The magnetization curve of the spin-½ Heisenberg ladder with alternating rungs

Each cell n ∈ ℤ has spins aₙ, bₙ, cₙ and dₙ of length ½ (ħ = 1), and

H = H₀ − h Sᶻ_total, with H₀ = Σₙ [aₙ·cₙ + bₙ·dₙ + cₙ·aₙ₊₁ + dₙ·bₙ₊₁ + 0.5 aₙ·bₙ + 0.25 cₙ·dₙ].

Bound M, the ground state's Sᶻ per cell, for h ≥ 0.

Bounds on energies, M and h are rounded outwards (lower ones down, upper ones up). Widths come from the printed bounds.

Let e(h) be the ground-state energy per cell. At h = 1.6, the translates of

K = a₂·c₂ + b₂·d₂ + c₁·a₂ + d₁·b₂ + 0.5 a₂·b₂ + 0.125 c₁·d₁ + 0.125 c₂·d₂ − 1.6 aᶻ₂ − 1.6 bᶻ₂ − 0.8 cᶻ₁ − 0.8 cᶻ₂ − 0.8 dᶻ₁ − 0.8 dᶻ₂

add up to H. The lowest sectors of K begin at −2.295 for total Sᶻ = 0 (20 states), −2.775 for 1 (15), −2.583 for 2 (6) and −2.0125 for 3 (1). So e(1.6) ≥ −2.775.

Below, L ≤ e comes in the same way from clusters of up to ten spins, with the best added operator that cancels between translates. These are separate certificates, which are not printed, and L(1.6) = −2.568 improves on the bound from K. A matrix-product state with ⟨H₀⟩ ≤ ε and magnetization m (both rounded safely) gives e ≤ U = ε − hm, rounded up. Reversing all spins shows that M ≥ 0 for h > 0. A ground state at h is a trial state at h′, so (h′ − h)M ≤ U(h) − L(h′), and the best h′ on each side gives the last column. A cluster certificate proves M = 2 for h > 2.383.

h | ε | m | U | L | proved M
0 | −1.8741 | 0 | −1.8741 | −1.941 | within ±0.26
0.2 | −1.8647 | 0.0566 | −1.876 | −1.948 | 0 to 0.38
0.4 | −1.8301 | 0.1741 | −1.8997 | −1.977 | 0 to 0.48
0.6 | −1.7768 | 0.2807 | −1.9452 | −2.031 | 0.007 to 0.56
0.8 | −1.6996 | 0.3908 | −2.0122 | −2.104 | 0.10 to 0.66
1 | −1.5941 | 0.5079 | −2.102 | −2.184 | 0.20 to 0.76
1.2 | −1.4541 | 0.635 | −2.2161 | −2.278 | 0.30 to 0.88
1.4 | −1.2707 | 0.7758 | −2.3568 | −2.406 | 0.43 to 1.04
1.6 | −1.029 | 0.9367 | −2.5277 | −2.568 | 0.62 to 1.20
1.8 | −0.7407 | 1.1058 | −2.7311 | −2.769 | 0.81 to 1.38
2 | −0.3284 | 1.3225 | −2.9734 | −3.007 | 1.02 to 1.57
2.2 | 0.2003 | 1.574 | −3.2625 | −3.286 | 1.27 to 1.75
2.4 | 1.1875 | 2 | −3.6125 | −3.6125 | 2

The trial magnetization rises at every step of this grid until it saturates.

At h = 1.2, the rows 0.6 and 1.6 give (−2.031 + 2.2161)/0.6 ≤ M ≤ (−2.2161 + 2.568)/0.4. That interval depends on the cluster (a run of sites in the order a₁, b₁, c₁, d₁, a₂, …) as follows.

best of up to three clusters of each length, by the sum of both L | L(0.6) | L(1.6) | M(1.2) | width, as a part of saturation | time
a₁…b₂ | −2.23 | −2.777 | 0 to 1.41 | 71% | 0.1 s
b₁…d₂ | −2.176 | −2.7 | 0.06 to 1.21 | 58% | 0.2 s
a₁…d₂ | −2.079 | −2.616 | 0.22 to 1.00 | 39% | 0.5 s
a₁…a₃ | −2.053 | −2.587 | 0.27 to 0.93 | 33% | 2 s
first table (up to 10 spins) | −2.031 | −2.568 | 0.30 to 0.88 | 29% | 9 s

The rounded table can't prove an exactly flat plateau, but it limits how wide one can be. A state of magnetization M has ⟨H₀⟩ ≥ L + hM for every row of the first table. To be a ground state it must lie at or below every trial energy, which is possible only between the fields listed here for chosen values of M.

M | ⟨H₀⟩ ≥ | lowest h | highest h
0 | −1.941 | 0 | (−1.7768 + 1.941)/0.2807 ≤ 0.59
1 | −0.968 | (−0.968 + 1.2707)/(1 − 0.7758) ≥ 1.35 | (−0.3284 + 0.968)/(1.3225 − 1) ≤ 1.99